OHe⁹⁺ at a bond length of 4, lowest δ state: a moment bootstrap for the energy, and which identities to add

An electron moves around two fixed nuclei on the z axis: A, of charge 8, at z = −2, and B, of charge 2, at z = 2. Its distances are a from A and b from B. E is the lowest level with angular momentum 2 about the z axis. In atomic units, without the constant Coulomb energy between A and B,
  H = −∇²/2 + V, with V = −8/a − 2/b.
A large variational calculation gives E ≈ −4.04074 (computed), and the continuum for this symmetry starts at 0. The task is to prove a lower bound without a basis set.

Use the prolate spheroidal coordinates λ = (a + b)/4 and μ = (a − b)/4, and let p = λ² − μ², so that λ ≥ 1, −1 ≤ μ ≤ 1 and V = 3μ/p − 5λ/p. The lowest state is unique and has no nodes beyond those that its symmetry forces, so it is χ times a function of λ and μ, where χ = (x + iy)². As ∇²χ = 0, ∇²(χf) = χΔf, where Δf = ∇²f + 2∇χ·∇f/χ. Then
  |∇λ|² = (λ² − 1)/(4p), |∇μ|² = (1 − μ²)/(4p), ∇λ·∇μ = 0, Δλ = 3λ/(2p), Δμ = −3μ/(2p).

Let ψ be the lowest state, ⟨X⟩ the mean of X with weight |ψ|², and g = ∇ ln(ψ/χ). For any function f, ⟨f(H − E)⟩ = 0, which after integrating by parts reads
  ⟨f|g|²/2 + f(V − E) − Δf/4⟩ = 0.
For any vector field Y, integrating by parts gives
  ⟨Y·g + div Y/2⟩ = 0,
where div includes the weight |χ|², so that div(h∇v) = ∇h·∇v + hΔv. Here Y and ∇f must stay bounded near the charges, have no jumps, and grow at most like a power, so that no boundary term is left. The bootstrap keeps a few of these identities, forgets that they come from a wave function, and allows any probability distribution of the configuration and of g that satisfies them. The bound is the lowest energy of any allowed distribution. An identity that this distribution already satisfies can't improve it alone. One that it violates may not either, if other distributions tie with it. To prove a bound, add the identities with multipliers, so that f and Y become sums. Completing the square in g gives
  ⟨f(V − E) − Δf/4 + div Y/2 − |Y|²/(2f)⟩ ≤ 0, provided that f ≥ 0.
So if the function in these brackets is nowhere negative with E₀ in place of E, then (E − E₀)⟨f⟩ ≥ 0, and E ≥ E₀. “Proved” means that this was verified rigorously for all configurations by Bernstein subdivision. Proved bounds are rounded down, and the gaps and their percentages come from the bounds and E as printed. Limits are for ε → 0⁺, and a vanishing probability can still add to a mean that is large there. The distributions are rounded, so they meet even the kept identities only to within about 3% of their terms.

Each round scans a list of 28 simple identities for single additions, taking each f with its matching Y. It also looks for groups, by adding all the identities up to some degree and, if they gain, dropping the least useful in turn. It sets aside additions that gain too little, are numerically doubtful, or would bring more than 6 new identities or 17 in all. Of the rest it keeps the one with the largest estimate of ln(old gap/new gap)/(n + 1), even if another has a better bound. Here n is the number of identities added, and the gap is to the computed E. Any other additions shown are picked afterwards, and only if their bounds are worse and don't nearly tie. The tests on the distributions also come afterwards, and play no part in the choice.

Start with (1) and (2):
  (1) f = 1: ⟨|g|²⟩/2 + 3⟨μ/p⟩ − 5⟨λ/p⟩ − E = 0.
  (2) Y = ∇λ: ⟨∇λ·g⟩ + 3⟨λ/p⟩/4 = 0.
With f = 1 and Y = 10.7∇λ, E ≥ −14.4 is proved, which leaves a gap of 10 to the computed E.
The allowed distribution with the lowest energy is about this one (computed), which no wave function has:
  probability 1 at λ = 1/ε + 1, μ = 0 (far away, in the midplane), with g = −10.7∇λ
  probability 7.1ε at λ = 1, μ = ε − 1 (at A), with g = −10.7∇λ

Round 1. Some of the candidate identities, tested on this distribution with E = −14.4:
  (3) Y = μ∇μ: ⟨μ∇μ·g⟩ + ⟨1/p⟩/8 − 7⟨μ²/p⟩/8 = 0.
    Here the left side is 0 + 0.44 − 3.11 ≈ −2.67.
  (4) Y = ∇μ: ⟨∇μ·g⟩ − 3⟨μ/p⟩/4 = 0.
    Here the left side is 0 + 2.66 ≈ 2.66.
Adding identities to those kept so far would give (computed):
  (3): E ≥ −4.3
  (4): E ≥ −5.6
Keep (3). With f = 1 and Y = 5.7∇λ − 6.3μ∇μ, E ≥ −4.36 is proved, which leaves a gap of 0.32.
The allowed distribution with the lowest energy is about this one (computed), which no wave function has:
  probability 1 at λ = 1.297, μ = −0.76 (1.1 from A), with g = −5.7∇λ − 4.79∇μ

Round 2. Some of the candidate identities, tested on this distribution with E = −4.36:
  (5) f = λ: ⟨λ|g|²⟩/2 − 3⟨λ/p⟩/8 − 5⟨λ²/p⟩ + 3⟨λμ/p⟩ − E⟨λ⟩ = 0.
    Here the left side is 4.68 − 0.44 − 7.61 − 2.68 + 5.65 ≈ −0.40.
  (6) Y = λ∇λ: ⟨λ∇λ·g⟩ + 7⟨λ²/p⟩/8 − ⟨1/p⟩/8 = 0.
    Here the left side is −1.14 + 1.33 − 0.11 ≈ 0.08.
  (7) f = μ: ⟨μ|g|²⟩/2 + 3⟨μ/p⟩/8 − 5⟨λμ/p⟩ + 3⟨μ²/p⟩ − E⟨μ⟩ = 0.
    Here the left side is −2.74 − 0.26 + 4.46 + 1.57 − 3.31 ≈ −0.28.
  (8) Y = μ∇λ: ⟨μ∇λ·g⟩ + 3⟨λμ/p⟩/4 = 0.
    Here the left side is 0.669 − 0.669 ≈ 0.000.
  (9) f = μ²: ⟨μ²|g|²⟩/2 − ⟨1/p⟩/8 + 7⟨μ²/p⟩/8 − 5⟨λμ²/p⟩ + 3⟨μ³/p⟩ − E⟨μ²⟩ = 0.
    Here the left side is 2.08 − 0.11 + 0.46 − 3.39 − 1.19 + 2.52 ≈ 0.37.
  (10) Y = μ²∇λ: ⟨μ²∇λ·g⟩ + 3⟨λμ²/p⟩/4 = 0.
    Here the left side is −0.508 + 0.509 ≈ 0.001.
  (4) as above.
    Here the left side is −0.458 + 0.516 ≈ 0.058.
Adding identities to those kept so far would give (computed):
  (5) and (6): no gain (meaning under about 1% of what is left to gain)
  (7) and (8): E ≥ −4.24
  (9) and (10): E ≥ −4.14
  (4): E ≥ −4.10
Keep (4). With f = 1 and Y = 5.5∇λ + (4.13 − 1.36μ)∇μ, E ≥ −4.103 is proved, which leaves a gap of 0.062.
The allowed distribution with the lowest energy is about this one (computed), which no wave function has:
  probability 0.976 at λ = 1.31, μ = −0.76 (1.1 from A), with g = −5.5∇λ − 5.16∇μ
  probability 0.024 at λ = 1.3, μ = 1 (on the axis, 0.60 from B), with g = −5.5∇λ − 2.77∇μ

Round 3. Some of the candidate identities, tested on this distribution with E = −4.103:
  (11) Y = λ∇μ: ⟨λ∇μ·g⟩ − 3⟨λμ/p⟩/4 = 0.
    Here the left side is −0.612 + 0.606 ≈ −0.006.
  (5) as above.
    Here the left side is 4.74 − 0.44 − 7.65 − 2.42 + 5.37 ≈ −0.40.
  (6) as above.
    Here the left side is −1.15 + 1.34 − 0.11 ≈ 0.08.
  (12) Y = μ²∇μ: ⟨μ²∇μ·g⟩ + ⟨μ/p⟩/4 − ⟨μ³/p⟩ = 0.
    Here the left side is −0.270 − 0.154 + 0.342 ≈ −0.082.
Adding identities to those kept so far would give (computed):
  (11): no gain
  (5) and (6): no gain
  (12): E ≥ −4.057
Keep (12). With f = 1 and Y = 5.45∇λ + (4.6 − 1.265μ − 0.6μ²)∇μ, E ≥ −4.0574 is proved, which leaves a gap of 0.017.
The allowed distribution with the lowest energy is about this one (computed), which no wave function has:
  probability 0.876 at λ = 1.312, μ = −0.69 (1.2 from A), with g = −5.45∇λ − 5.19∇μ
  probability 0.12 at λ = 1.31, μ = −1 (on the axis, 0.62 from A), with g = −5.45∇λ − 5.27∇μ
  probability 0.004 at λ = 1.3, μ = 1 (on the axis, 0.60 from B), with g = −5.45∇λ − 2.74∇μ

Round 4. Some of the candidate identities, tested on this distribution with E = −4.0574:
  (8) as above.
    Here the left side is 0.635 − 0.637 ≈ −0.002.
  (11) as above.
    Here the left side is −0.627 + 0.637 ≈ 0.010.
  (13) Y = μ³∇μ: ⟨μ³∇μ·g⟩ + 3⟨μ²/p⟩/8 − 9⟨μ⁴/p⟩/8 = 0.
    Here the left side is 0.157 + 0.191 − 0.374 ≈ −0.026.
Adding identities to those kept so far would give (computed):
  (8): no gain
  (11): no gain
  (13): E ≥ −4.0503
Keep (13). With f = 1 and Y = 5.44∇λ + (4.81 − 0.987μ − 0.82μ² − 0.3μ³)∇μ, E ≥ −4.0505 is proved, which leaves a gap of 0.0098.
The allowed distribution with the lowest energy is about this one (computed), which no wave function has:
  probability 0.59 at λ = 1.313, μ = −0.84 (0.95 from A), with g = −5.44∇λ − 5.24∇μ
  probability 0.41 at λ = 1.313, μ = −0.53 (1.6 from A), with g = −5.44∇λ − 5.15∇μ

Round 5. Some of the candidate identities, tested on this distribution with E = −4.0505:
  (8) as above.
    Here the left side is 0.627 − 0.628 ≈ −0.001.
  (5) as above.
    Here the left side is 4.69 − 0.43 − 7.44 − 2.51 + 5.32 ≈ −0.37.
  (6) as above.
    Here the left side is −1.12 + 1.30 − 0.11 ≈ 0.07.
  (11) as above.
    Here the left side is −0.639 + 0.628 ≈ −0.011.
Adding identities to those kept so far would give (computed):
  (8): no gain
  (11): no gain
  (5), (6), (8) and (11): E ≥ −4.0457
Keep (5), (6), (8) and (11). Leaving one of them out would give, for example (computed):
  (5), (6) and (8) alone: E ≥ −4.0501
  (5), (8) and (11) alone: no gain
With f = 1 + 0.8965λ and Y = (5.373 + 5.1λ − 0.3μ)∇λ + (3.939 + 5λ − 2.097μ − 1.81μ² − 0.7μ³)∇μ, E ≥ −4.0459 is proved, which leaves a gap of 0.0052.
The allowed distribution with the lowest energy is about this one (computed), which no wave function has:
  probability 0.581 at λ = 1.293, μ = −0.84 (0.91 from A), with g = −5.66∇λ − 5.23∇μ
  probability 0.41 at λ = 1.301, μ = −0.53 (1.5 from A), with g = −5.62∇λ − 5.15∇μ
  probability 0.009 at λ = 3, μ = −1 (on the axis, 4.0 from A), with g = −5.68∇λ − 5.4∇μ
  probability 0.042ε at λ = 1/ε + 1, μ = 0 (far away, in the midplane), with g = −5.69∇λ − 5.58∇μ

Round 6. Some of the candidate identities, tested on this distribution with E = −4.0459:
  (14) f = λ²: ⟨λ²|g|²⟩/2 + ⟨1/p⟩/8 − 7⟨λ²/p⟩/8 − 5⟨λ³/p⟩ + 3⟨λ²μ/p⟩ − E⟨λ²⟩ = 0.
    Here the left side tends to +∞.
  (15) Y = λ²∇λ: ⟨λ²∇λ·g⟩ + ⟨λ³/p⟩ − ⟨λ/p⟩/4 = 0.
    Here the left side tends to −∞.
  (7) as above.
    Here the left side is −2.69 − 0.25 + 4.28 + 1.52 − 2.89 ≈ −0.03.
  (16) Y = λ²μ∇μ: ⟨λ²μ∇μ·g⟩ + ⟨λ²/p⟩/8 − 7⟨λ²μ²/p⟩/8 = 0.
    Here the left side is 0.566 + 0.188 − 0.750 ≈ 0.004.
  (17) Y = λ²∇μ: ⟨λ²∇μ·g⟩ − 3⟨λ²μ/p⟩/4 = 0.
    Here the left side is −0.842 + 0.836 ≈ −0.006.
Adding identities to those kept so far would give (computed):
  (14) and (15): E ≥ −4.0416
  (7): no gain
  (16): E ≥ −4.0456
  (17): E ≥ −4.0456
Keep (14) and (15). Leaving one of them out would give, for example (computed):
  (14) alone: E ≥ −4.0418
With f = 1 − 0.021λ + 0.0044λ² and Y = (5.2159 + 0.13λ + 0.02μ − 0.025λ²)∇λ + (4.806 − 0.07λ − 0.9737μ − 0.84μ² − 0.32μ³)∇μ, E ≥ −4.04159 is proved, which leaves a gap of 0.00085.
The allowed distribution with the lowest energy is about this one (computed), which no wave function has:
  probability 0.43 at λ = 1.317, μ = −0.53 (1.6 from A), with g = −5.44∇λ − 5.14∇μ
  probability 0.31 at λ = 1.183, μ = −0.84 (0.69 from A), with g = −5.42∇λ − 5.24∇μ
  probability 0.26 at λ = 1.674, μ = −0.87 (1.6 from A), with g = −5.47∇λ − 5.23∇μ

Round 7. Some of the candidate identities, tested on this distribution with E = −4.04159:
  (7) as above.
    Here the left side is −2.57 − 0.24 + 4.18 + 1.48 − 2.89 ≈ −0.04.
  (9) as above.
    Here the left side is 1.93 − 0.11 + 0.43 − 3.22 − 1.18 + 2.17 ≈ 0.02.
  (10) as above.
    Here the left side is −0.491 + 0.483 ≈ −0.008.
  (18) f = λμ: ⟨λμ|g|²⟩/2 + 3⟨λμ²/p⟩ − 5⟨λ²μ/p⟩ − E⟨λμ⟩ = 0.
    Here the left side is −3.55 + 1.93 + 5.54 − 3.99 ≈ −0.07.
  (19) Y = λμ∇λ: ⟨λμ∇λ·g⟩ + 7⟨λ²μ/p⟩/8 − ⟨μ/p⟩/8 = 0.
    Here the left side is 0.903 − 0.969 + 0.080 ≈ 0.014.
Adding identities to those kept so far would give (computed):
  (7): E ≥ −4.04149
  (7), (9) and (10): E ≥ −4.04102
  (18) and (19): E ≥ −4.04147
Keep (7), (9) and (10). Leaving one of them out would give, for example (computed):
  (7) and (9) alone: E ≥ −4.04144
  (7) and (10) alone: E ≥ −4.04143
With f = 1 + 0.0057λ − 0.36μ + 0.005λ² − 0.26μ² and Y = (5.194874 + 0.31λ − 1.966μ − 0.028λ² − 1.45μ²)∇λ + (4.7254 + 0.05λ − 2.73602μ − 1.608μ² − 0.04μ³)∇μ, E ≥ −4.04103 is proved, which leaves a gap of 0.00029.
One more round was tried, but did not end in a better proved bound.

With 15 identities, the gap is 0.0028% of the first one, and 0.0072% of the binding energy.